Ranking 5 shapes of H₅⁴⁺

Shape I: Sites 1–5 are fixed at (0,2,0), (1,0,1), (1,1,0), (2,2,0) and (3,2,1), in units of 2.8/√2.
Shape II: Sites 1–5 are fixed in the xy plane at (0,0), (0,1), (1,1), (1,2) and (2,2), in units of 2.8.
Shape III: Sites 1–5 are fixed in the xy plane at (0,0), (1,1), (3,1), (4,0) and (5,1), with x in units of 1.4 and y in units of 1.4√3.
Shape IV: Sites 1–5 are fixed at (0,1,0), (1,0,1), (2,1,0), (2,3,2) and (3,2,1), in units of 2.8/√3.
Shape V: Sites 1–5 are fixed at (0,0,2), (0,1,1), (1,1,0), (1,1,2) and (2,2,2), in units of 2.8/√2.
Each site holds a proton. An electron in ℝ³ has H = −½Δ − Σ Zᵢ/rᵢ in atomic units, Zᵢ being the 5 charges and rᵢ its distances to them. How do I, II, III, IV and V rank by the ground energy E, and by E + U with the nuclear repulsion U?

Bounds are rounded outwards (lower ones down, upper ones up). Differences and the percentage come from the printed bounds.

First, each one's point group, its repulsion, and the upper bound from an atomic orbital exp(−Zᵢrᵢ) on the best site:
I (C₁): U = 4/2.8 + 1/√15.68 + 3/√23.52 + 1/5.6 + 1/√39.2 is in [2.637989, 2.637990]. Site 3 feels the potential 3/2.8 + 1/4.85 ≈ 1.28, and gives E ≤ −1.76.
II (C₂v): U = 4/2.8 + 3/√15.68 + 2/√39.2 + 1/√62.72 is in [2.631893, 2.631894]. Site 3 feels the potential 2/2.8 + 2/3.96 ≈ 1.22, and gives E ≤ −1.70.
III (Cs): U = 5/2.8 + 2/√23.52 + 2/5.6 + 1/√54.88 is in [2.690237, 2.690238]. Site 3 is as in I.
IV (C₁): U = 4/2.8 + 1/√(31.36/3) + 2/√(62.72/3) + 2/√(86.24/3) + 1/5.6 is in [2.726870, 2.726871]. Site 3 feels the potential 2/2.8 + 1/3.23 + 1/4.57 ≈ 1.24, and gives E ≤ −1.73.
V (C₁): U = 5/2.8 + 1/√15.68 + 3/√23.52 + 1/5.6 is in [2.835413, 2.835414]. Site 4 feels the potential 3/2.8 + 1/3.96 ≈ 1.32, and gives E ≤ −1.80.

By Lieb's monotonicity theorem, E can't fall if none of the 10 distances shrinks.
E(V) ≤ E(I): sending V's sites 1–5 to I's 1, 3, 2, 4, 5 stretches R₁₄ from 2.8 to 3.96, R₁₅ from 5.6 to 6.26, R₃₄ from 3.96 to 4.85 and R₃₅ from 4.85 to 5.6.

Write E = −k²/2. Relative to −½Δ + k²/2, each k/rᵢ has the eigenvalue 1/n on the nth shell of Sturmians (hydrogen orbitals with exponent k) about its site. Raising these to 1/(N+1) past shell N can only strengthen the attraction, and dropping them only weaken it, so finite matrices enclose E (Birman–Schwinger). The table has these enclosures, and how many of the 10 pairs they order.
N | I | II | III | IV | V | by E | by E+U | time
2 | [−2.76, −1.07] | [−2.76, −1.08] | [−2.77, −1.11] | [−2.76, −1.10] | [−2.77, −1.16] | 0 | 0 | 0.2 s
4 | [−1.95, −1.60] | [−1.95, −1.55] | [−1.98, −1.59] | [−1.96, −1.62] | [−2.03, −1.73] | 0 | 0 | 0.2 s
6 | [−1.868, −1.791] | [−1.846, −1.754] | [−1.88, −1.77] | [−1.872, −1.800] | [−1.960, −1.903] | 4 | 2 | 0.6 s
9 | [−1.849, −1.828] | [−1.824, −1.801] | [−1.855, −1.832] | [−1.855, −1.834] | [−1.945, −1.928] | 7 | 8 | 6.1 s

N = 9 leaves open I/III, I/IV, III/IV in E, and I/II, IV/V in E + U. The ground state is invariant under its point group, and the same shells give a floor ρ under the second invariant level. So an invariant Gaussian trial function with variance σ² has Temple's E ≥ ⟨H⟩ − σ²/(ρ − ⟨H⟩).
I: 565 functions (18 s) give E ≤ ⟨H⟩ ≤ −1.8408525 and σ² ≤ 2.09×10⁻⁵; with ρ = −1.62, E(I) ≥ −1.8408525 − 2.09×10⁻⁵/0.2208525 ≥ −1.840948.
II: 224 functions (10 s) give E ≤ ⟨H⟩ ≤ −1.815598 and σ² ≤ 3.57×10⁻⁵; with ρ = −1.49, E(II) ≥ −1.815598 − 3.57×10⁻⁵/0.325598 ≥ −1.81571.
III: 410 functions (15 s) give E ≤ ⟨H⟩ ≤ −1.846163 and σ² ≤ 3.98×10⁻⁵; with ρ = −1.65, E(III) ≥ −1.846163 − 3.98×10⁻⁵/0.196163 ≥ −1.84637.
IV: 565 functions (16 s) give E ≤ ⟨H⟩ ≤ −1.846642 and σ² ≤ 3.26×10⁻⁵; with ρ = −1.66, E(IV) ≥ −1.846642 − 3.26×10⁻⁵/0.186642 ≥ −1.84682.
V: 565 functions (16 s) give E ≤ ⟨H⟩ ≤ −1.938753 and σ² ≤ 3.43×10⁻⁵; with ρ = −1.67, E(V) ≥ −1.938753 − 3.43×10⁻⁵/0.268753 ≥ −1.93889.

With the best bounds above, the differences in E are IV − V in [0.09193, 0.09225], III − IV in [0.00027, 0.00066], I − III in [0.00521, 0.00552] and II − I in [0.02514, 0.02535]. So V < IV < III < I < II. The widest enclosure is 0.17% of the least difference between V and II, 0.123043. The single orbitals wrongly put I below IV and III below IV. The differences in E + U are II − I in [0.01904, 0.01926], III − II in [0.02757, 0.02790], IV − III in [0.03597, 0.03637] and V − IV in [0.01629, 0.01662]. So I < II < III < IV < V. I beats II although its nuclei repel more.